Cutting an acyclic C₁₄H₁₆ dianion into fragments: lower bounds in the Hubbard model

The neutral parent is C₁₄H₁₆, with the SMILES [CH2]C(=C)C=C([CH2])C(C=C)=CC(=C)C=C. Its 14 carbons, numbered in that order, have one π orbital each, and the 13 bonds are 1–2–3, 4–5–6, 7–8–9, 10–11–12, 13–14, 2–4, 5–7, 7–10 and 11–13. The Hamiltonian is H = −t Σ hᵢⱼ + U Σ nᵢ↑nᵢ↓, where hᵢⱼ = Σσ (c†ᵢσ cⱼσ + h.c.) hops along a bond. Here t = 1 and U = 4, so energies are in units of t.

We bound E₀, the lowest energy of this finite lattice model with 16 π electrons, using interacting pieces of at most six atoms.

Bounds are rounded outwards (lower ones down, upper ones up). Gaps and percentages come from the printed numbers.

From above, the best determinant found, which breaks spin symmetry with |n↑ − n↓| up to 0.86, gives 0.373 and a matrix-product state of bond dimension 200 gives E₀ ≤ −1.343, with a hopping energy of −12.8. For a lower bound, put xᵢ = nᵢ − 1 and qᵢ = xᵢ²/2. Since Σxᵢ = 2, the on-site terms equal 4Σqᵢ + 4, and any multiple μ(Σxᵢ − 2) can be subtracted. If H is cut into pieces, E₀ is at least the sum of their lowest eigenvalues, each taken over all electron numbers N and spins S (Anderson's bound).

Start with the bonds. Each term is shared equally among those of the 13 pieces that contain it. Here μ = 1.8, which leaves a constant of 7.6. Like pieces share a row.

piece | how many | N, S | energy ≥
−h₁₂ + 4q₁ + (4/3)q₂ − 1.8x₁ − 0.6x₂ | 4 | 2, 0 | −1.160
−h₂₄ + (4/3)q₂ + 2q₄ − 0.6x₂ − 0.9x₄ | 6 | 2, 0 | −1.343
−h₅₇ + (4/3)(q₅ + q₇) − 0.6(x₅ + x₇) | 1 | 2, 0 | −1.442
−h₈₉ + 2q₈ + 4q₉ − 0.9x₈ − 1.8x₉ | 2 | 2, 0 | −1.042

So E₀ ≥ 7.6 − 4×1.160 − 6×1.343 − 1.442 − 2×1.042 = −8.624. The pieces' ground states disagree: ⟨q₈⟩ is 0.111 in {8, 9} but 0.156 in {7, 8} (the symmetry-averaged trial state has 0.131). Moving a little of a term to the piece where it contributes the higher energy raises the sum.

The next table tunes the shares, then adds a free-electron piece that spans the whole graph (its minimum is −Σ|one-electron levels|), and then lets overlapping pieces trade terms Sᵢ·Sⱼ, xᵢxⱼ and longer hops that cancel in the sum. Each entry has its own tuned μ. A piece that lies inside a larger one is dropped.

pieces | how many | atoms in each | equal | tuned | free piece | trades | gap/hopping energy | seconds
bonds | 13 | 2 | −8.239 | −8.002 | −4.903 | −4.903 | 28% | 1.6
stars (an atom and its neighbours) | 8 | 3–4 | −3.139 | −2.257 | −2.257 | −2.194 | 6.6% | 3.0
connected triples | 16 | 3 | −4.459 | −3.730 | −3.452 | −3.208 | 15% | 6.2
connected sets of four | 20 | 4 | −4.022 | −2.181 | −2.181 | −2.036 | 5.4% | 17
bonds with all their neighbours | 7 | 5–6 | −3.068 | −1.825 | −1.825 | −1.681 | 2.6% | 17

For the bonds with all their neighbours, the three steps remove 72%, 0% and 8% of the equal shares' gap.

Here is a whole certificate on the bonds with all their neighbours, with the shares from the column “tuned” rounded. Here μ = 1.25, which leaves a constant of 6.5. Two pieces are left with no terms. A piece's slack is its mean in the trial state less its bound.

piece | copies | N, S | energy ≥ | slack
−(h₁₂ + h₂₃ + h₂₄) − 0.25h₄₅ + 4(q₁ + q₂ + q₃) + 2.85q₄ + 0.3q₅ − 1.25(x₁ + x₂ + x₃) − 0.9x₄ − 0.1x₅ | 1 | 6, 1 | −1.906 | 0.059
−0.75h₄₅ − h₅₆ − 0.8h₅₇ − 0.2h₇₈ − 0.3h₇,₁₀ + 1.15q₄ + 3.55q₅ + 4q₆ + 1.7q₇ + 0.2q₈ + 0.6q₁₀ − 0.35x₄ − 1.15x₅ − 1.25x₆ − 0.55x₇ − 0.05x₈ − 0.25x₁₀ | 1 | 8, 0 | −2.002 | 0.170
−0.2h₅₇ − 0.8h₇₈ − 0.5h₇,₁₀ − h₈₉ + 0.15q₅ + 2.1q₇ + 3.8q₈ + 4q₉ + 0.95q₁₀ − 0.6x₇ − 1.2x₈ − 1.25x₉ − 0.35x₁₀ | 1 | 6, 0 | −1.722 | 0.139
−0.2(h₇,₁₀ + h₁₁,₁₃) − 0.45h₁₀,₁₁ − 0.35h₁₁,₁₂ + 0.2q₇ + 1.45q₁₀ + 1.35(q₁₁ + q₁₂) + 0.15q₁₃ − 0.1x₇ − 0.5x₁₀ − 0.45(x₁₁ + x₁₂) | 1 | 5, 1/2 | −0.823 | 0.078
−0.55h₁₀,₁₁ − 0.65h₁₁,₁₂ − 0.8h₁₁,₁₃ − h₁₃,₁₄ + q₁₀ + 2.65(q₁₁ + q₁₂) + 3.85q₁₃ + 4q₁₄ − 0.15x₁₀ − 0.8(x₁₁ + x₁₂) − 1.25(x₁₃ + x₁₄) | 1 | 5, 1/2 | −1.905 | 0.069

So E₀ ≥ 6.5 − 1.906 − 2.002 − 1.722 − 0.823 − 1.905 = −1.858. The slacks add up to 0.515, which is this certificate's gap, and 33% of that lies in the piece on {4, 5, 6, 7, 8, 10}. The best entry in the table of all the cuts gives −1.681 ≤ E₀ ≤ −1.343.